Moment hierarchy for the transverse-field Ising ferromagnet on the simplex-decorated diamond lattice, J = (−1, −1), h = 3

Spins 1/2 with Pauli matrices X, Y, Z sit on the infinite diamond lattice with every site replaced by a fully connected group of sites, one for each of its bonds. Its 3D cell has eight sites (A1 to A8), and A4(1,0,0) is A4 shifted by (1,0,0) cells. Each cell's 16 bonds form two symmetry classes:
class 1, J₁ = −1: A1–A2, A1–A6, A1–A8, A2–A6, A2–A8, A3–A4, A3–A5, A3–A7, A4–A5, A4–A7, A5–A7, A6–A8 (making tetrahedra)
class 2, J₂ = −1: A1–A3, A2–A4(1,0,0), A5–A8(0,0,1), A6–A7(0,1,0) (making dimers)
H = Σ J ZᵢZⱼ − h Σ Xᵢ counts each bond once, with h = 3. Bound the ground-state energy per site, e.

Bounds and proved ranges are rounded outwards (lower ends down, upper ends up), and a tiny safety margin can shift even round values. Gaps and percentages come from the printed numbers.

Let z₁, z₂ be the means of ⟨ZZ⟩ over each class and x that of ⟨X⟩ over the sites. Then e = −1.5 z₁ − 0.5 z₂ − 3x. Squares give a first bound. Products are symmetrized, so that anticommuting strings cancel, and a string outside H is bounded by ±1.
Call A1 site 0 and A2, A6, A8, A3 sites 1 to 4, with T₁ = Z₀Z₁+Z₀Z₂+Z₀Z₃, T₂ = Z₀Z₄ and T₃ = X₀. For V = −1.21 + 0.22 T₁ + 0.17 T₂ + T₃,
  0 ≤ V² = 1.4641 − 0.5324 T₁ − 0.4114 T₂ − 2.42 T₃ + 0.0484 T₁² + 0.0748 T₁T₂ + 0.44 T₁T₃ + 0.0289 T₂² + 0.34 T₂T₃ + T₃².
On average T₁ = 3z₁, T₂ = z₂, T₃ = x, T₁² = 3 + 6z₁, T₁T₂ ≤ 3, T₁T₃ = 0, T₂² = 1, T₂T₃ = 0 and T₃² = 1, so −1.3068 z₁ − 0.4114 z₂ − 2.42 x ≥ −2.8626.
Multiplying by 1.148 gives e ≥ −3.28627 + R, with the remainder R = 0.00021 z₁ − 0.02772 z₂ − 0.22184 x (rounded away from zero). Since z₁ ≥ −1, z₂ ≤ 1 and x ≤ 1, R ≥ −0.24977. So e ≥ −3.5361.

Any state bounds e from above. These repeat a unit along the given cell vectors, perhaps with commuting or disjoint gates on top, so that interval arithmetic can evaluate them on the infinite lattice.
optimized unit | repeated by | e ≤
eight unentangled spins | (1,0,0) (0,1,0) (0,0,1) | −3.125 + 10⁻⁶
eight spins with 16 commuting gates exp(−iθSᶻSᶻ), one a bond, in local axes | (1,0,0) (0,1,0) (0,0,1) | −3.2071
one 16-site cluster | (1,0,0) (1,−1,1) (0,1,1) | −3.1989
one 16-site cluster joined by four 4-site gates | (1,0,0) (1,−1,1) (0,1,1) | −3.2209

The matrix ⟨P†Q⟩ over any list of operators is positive semidefinite in every state. A ground state averaged over symmetries keeps its energy, so entries can be equated under translations and 48 point operations, and many vanish or coincide by spin symmetries and time reversal. Optimizing over the remaining entries, or moments, is a semidefinite program, whose dual certificate is verified in interval arithmetic. The list is centred on A1, with 1 included, and reach is the sum of an operator's sites' distances from the centre, in bonds. For example, with A1, A2, A3, A6 as sites 0 to 3, the matrix's real part includes
P \ Q | Z₀ | Z₁ | Z₂ | Z₃ | iY₀
Z₀ | 1 | z₁ | z₂ | z₁ | x
Z₁ | z₁ | 1 | ⟨Z₁Z₂⟩ | z₁ | 0
Z₂ | z₂ | ⟨Z₁Z₂⟩ | 1 | ⟨Z₁Z₂⟩ | 0
Z₃ | z₁ | z₁ | ⟨Z₁Z₂⟩ | 1 | 0
iY₀ | x | 0 | 0 | 0 | 1

rung | operators added (how many) | moments | e ≥ | relative gap to −3.2209 | uncertified z₁, z₂, x | seconds
1 | X, Y, Z to reach 1 (15); H's own bond strings to reach 1 (4) | 13 | −3.3287 | 3.3% | 0.44, 0.44, 0.82 | <0.1
2 | X, Y, Z to reach 3 (69); H's own bond strings to reach 6 (37) | 138 | −3.2612 | 1.3% | 0.40, 0.34, 0.83 | <0.1
3 | other Pauli strings on bonds to reach 4 (128) | 519 | −3.2373 | 0.51% | 0.34, 0.27, 0.86 | 0.3
4 | products of spins two steps apart to reach 2 (81) | 848 | −3.2353 | 0.45% | 0.33, 0.26, 0.87 | 0.9
5 | three-spin products to reach 2 (162) | 1322 | −3.2346 | 0.43% | 0.33, 0.26, 0.87 | 2
6 | X, Y, Z to reach 6 (375); products of spins two steps apart to reach 3 (135) | 4456 | −3.2290 | 0.25% | 0.31, 0.22, 0.89 | 32
Three-spin products live on connected triples.

Starting from rung 5's −3.2346, each group of operators is either dropped or extended by one shell, and the extensions' gains were used to choose rung 6:
operators | e ≥ if dropped | next reach (how many) | moments | e ≥ if extended
X, Y, Z | −3.2419 | 4 (123) | 1904 | −3.2309
H's own bond strings | −3.2346 | 7 (55) | 1550 | −3.2345
other Pauli strings on bonds | −3.2359 | 5 (224) | 2206 | −3.2341
products of spins two steps apart | −3.2349 | 3 (135) | 1576 | −3.2344
three-spin products | −3.2353 | 3 (351) | 1987 | −3.2341
Dropping X, Y, Z costs most, 0.0073 or 53% of that rung's gap. Of the extensions that were run, that of X, Y, Z gains most, 0.0037 or 27% of that rung's gap. Adding other Pauli strings on bonds gained 0.0239 at first, but only 0.0013 of that is lost by dropping them now.

Rung 6 raises the −3.5361 worked out above to −3.2290, with a separate certificate that isn't printed. So −3.2290 ≤ e ≤ −3.2209, which is 0.0959 to 0.1040 below the unentangled state's −3.125. Quantum Monte Carlo on 1728 sites at temperature 1/10 gives an uncertified −3.2291 ± 0.0008, which is 0.0001 below the lower bound, but within its error of it. Minimizing and maximizing a mean under rung 5 and e ≤ −3.2209 bounds it too.
symmetry-averaged mean | rung 6, uncertified | best trial state | proved range
z₁ | 0.307 | 0.280 | 0.225 to 0.444
z₂ | 0.221 | 0.174 | 0.123 to 0.405
x | 0.886 | 0.905 | 0.788 to 0.931
ZZ on A1–A4 (2 steps) | 0.118 | not run | 0.040 to 0.334
ZZ on A1–A2(−1,0,0) (3 steps) | 0.063 | not run | −0.027 to 0.323
ZZ on A1–A4(0,1,0) (3 steps) | 0.077 | not run | −0.008 to 0.321
ZZ on A1–A2(0,−1,0) (4 steps) | 0.050 | not run | not run
ZZ on A1–A1(1,0,0) (4 steps) | 0.050 | not run | not run

At other values of h, rung 5 and a state with commuting gates, its repeating unit and angles chosen afresh for each row, give these bounds, beside the rung's uncertified means:
h | e ≥ | e ≤ | relative gap | z₁ | z₂ | x | ZZ on A1–A4
0 | −2.0001 | −1.9999 | 0.010% | 1.00 | 1.00 | 0.00 | 1.00
1 | −2.1258 | −2.1256 | 0.0094% | 0.94 | 0.94 | 0.25 | 0.94
2 | −2.5185 | −2.5113 | 0.29% | 0.72 | 0.71 | 0.54 | 0.69
4 | −4.1564 | −4.1488 | 0.18% | 0.19 | 0.14 | 0.95 | 0.05
5 | −5.1188 | −5.1154 | 0.066% | 0.14 | 0.11 | 0.97 | 0.02
7 | −7.0804 | −7.0793 | 0.016% | 0.09 | 0.07 | 0.99 | 0.01